Delsarte–Yudin bounds for 108 particles on the sphere S⁶ with the Yukawa repulsion exp(−2.5r)/r

N = 108 classical particles lie on the unit sphere in ℝ⁷, and r is the chord between two. The energy E sums exp(−2.5r)/r over all 5778 pairs, and E₀ is its minimum.

Bounds are rounded outwards (lower ones down, upper ones up). Gaps come from the printed bounds, and shares of the gap are rounded so that they add up.

Write exp(−2.5r)/r as f(t), with t = x·y = 1 − r²/2. The zonal polynomials of S⁶ are P₁ = t, P₂ = (7t² − 1)/6, P₃ = (3t³ − t)/2, P₄ = (33t⁴ − 18t² + 1)/16, P₅ = (143t⁵ − 110t³ + 15t)/48, P₆ = (143t⁶ − 143t⁴ + 33t² − 1)/32, … By the addition theorem, each structure factor S_k = 1 + (1/54) Σ_pairs P_k(t) is a sum of squares. For h = Σ c_k P_k,
E = 5832 c₀ − 54 h(1) + Σ_pairs (f − h) + 54 Σ_(k≥1) c_k S_k,
so E₀ ≥ 5832 c₀ − 54 h(1) if h ≤ f and c₁, c₂, … ≥ 0.

Where should h touch f? The uniform moments are ⟨t^j⟩ = 0, 1/7, 0, 1/21, 0, 5/231, … If S₁ to S_m vanished, a particle's 107 partners would have Σ t^j = 108⟨t^j⟩ − 1 = −1, 101/7, −1, 29/7, −1, 103/77, … up to j = m. Rule m, the Gauss or Radau quadrature for these sums, puts w partners at each root t of a polynomial. As f's derivatives are nonnegative, its Hermite interpolant there is an h ≤ f. Each has c_k ≥ 0, and proves E₀ ≥ 54 Σ w f. The last column is the rule's own 1 + Σ w P_(m+1)(t), which no real configuration can make negative. All entries are calculated from the unrounded t and w.
m | polynomial | t (w) | f(t) | lower bound | S_(m+1)
1 | 107t + 1 | −0.009 (107) | 0.02018 | 116.5 | −17
2 | (t + 1)(371t − 47) | −1 (12.92), 0.127 (94.08) | 0.003369, 0.02780 | 143.5 | −18
3 | 350t² + 21t − 47 | −0.398 (50.49), 0.338 (56.51) | 0.009152, 0.04890 | 174.1 | −4.4
4 | (t + 1)(423t² − 52t − 47) | −1 (2.63), −0.277 (59.24), 0.400 (45.13) | 0.003369, 0.01150, 0.05910 | 181.30 | −3.8
5 | 219t³ + 63t² − 59t − 7 | −0.633 (16.46), −0.111 (56.25), 0.456 (34.29) | 0.006034, 0.01616, 0.07073 | 185.42 | 0.15
At m = 6 the rule needs w = −0.16 at t = −1. Rule 5 has S₇ = 3.2, S₈ = 2.0, S₉ = −0.77, S₁₀ = 0.58, S₁₁ = 1.6.

For an explicit h of degree 5, round the nodes to −0.65, −0.65, −0.1, −0.1, 0.45, 0.45 (doubled where h is tangent). Calculated unrounded and shown to 6 decimals, f's divided differences are
order 0: 0.005867, 0.005867, 0.016534, 0.016534, 0.069275, 0.069275
order 1: 0.009852, 0.019395, 0.035384, 0.095892, 0.228104
order 2: 0.017351, 0.02907, 0.110014, 0.240385
order 3: 0.021307, 0.073585, 0.237038
order 4: 0.047525, 0.148594
order 5: 0.09188
h = 0.005867 + 0.009852(t + 0.65) + 0.017351(t + 0.65)² + 0.021307(t + 0.65)²(t + 0.1) + 0.047525(t + 0.65)²(t + 0.1)² + 0.09188(t + 0.65)²(t + 0.1)²(t − 0.45)
= 0.020528 + 0.045172t + 0.060419t² + 0.094203t³ + 0.144t⁴ + 0.09188t⁵
= 0.036016 + 0.090494 P₁ + 0.119112 P₂ + 0.10992 P₃ + 0.069818 P₄ + 0.030841 P₅.
Here f − h = (t + 0.65)²(t + 0.1)²(t − 0.45)² f⁽⁶⁾(ξ)/720 ≥ 0, h(1) = 0.4562 and E₀ ≥ 185.4.

Rule 5 violates S₉ ≥ 0. Linear programs go further, with h ≤ f proved in interval arithmetic.
degree | k > 5 held at S_k ≈ 0 | nearest shells t (w) with w ≥ 0.01, uncertified | lower bound | next S_k ≤ −0.002 (k ≤ 20) | seconds
9 | 9 | −0.456 (14.32), −0.075 (51.29), 0.462 (33.03) | 185.666 | – | 0.1

The best of 463 numerical descents has, numerically, 26 kinds of site, with t from −0.908 to 0.595. Its verified energy gives 185.666 ≤ E₀ ≤ 186.532. Random positions average 228.69, so the correlation energy (the amount that the upper bound saves) is 42.16. Relative to the correlation energy, the gap is 166% at degree 1, 102% at 2, 29% at 3, 12% at 4, 2.6% at 5 and 2.1% at 9.

Of the remaining gap of 0.866, Σ (f − h) supplies 67.7% (all shares are uncertified, and from unrounded values). Here the trial's pairs are assigned to the relaxed optimum's nearest shell in t:
r | partners, relaxed | partners, trial | share of gap
1.037 | 33.0 | 34.41 | 52.8%
1.467 | 51.3 | 49.19 | 11.0%
1.707 | 14.3 | 13.85 | 1.3%
1.844 | 8.36 | 9.56 | 2.6%
The S_k supply 32.3%. Forbidding P_k at degree 9 adds the last column to the relative gap. A 0 means zero within the solvers' tolerance.
k | c_k | relaxed S_k | trial S_k | share of gap | loss
1 | 0.0905 | 0 | 1.4×10⁻⁶ | under 0.1% | 330%
2 | 0.120 | 0 | 0.00016 | 0.1% | 148%
3 | 0.110 | 0 | 0.0034 | 2.4% | 86%
4 | 0.0700 | 0 | 0.010 | 4.6% | 25%
5 | 0.0303 | 0 | 0.051 | 9.6% | 8.7%
6 | 0 | 0.46 | 0.84 | 0% | 0
7 | 0 | 2.7 | 2.4 | 0% | 0
8 | 0 | 1.9 | 1.3 | 0% | 0
9 | 0.00654 | 0 | 0.38 | 15.6% | 0.57%

No slack term can exceed the gap, so a ground state has every r ≥ 0.33 (by interval bounds on the last f − h; the trial's least is 0.900) and S₁ ≤ 0.866/(54c₁) ≤ 0.18, or |Σx| ≤ 4.5.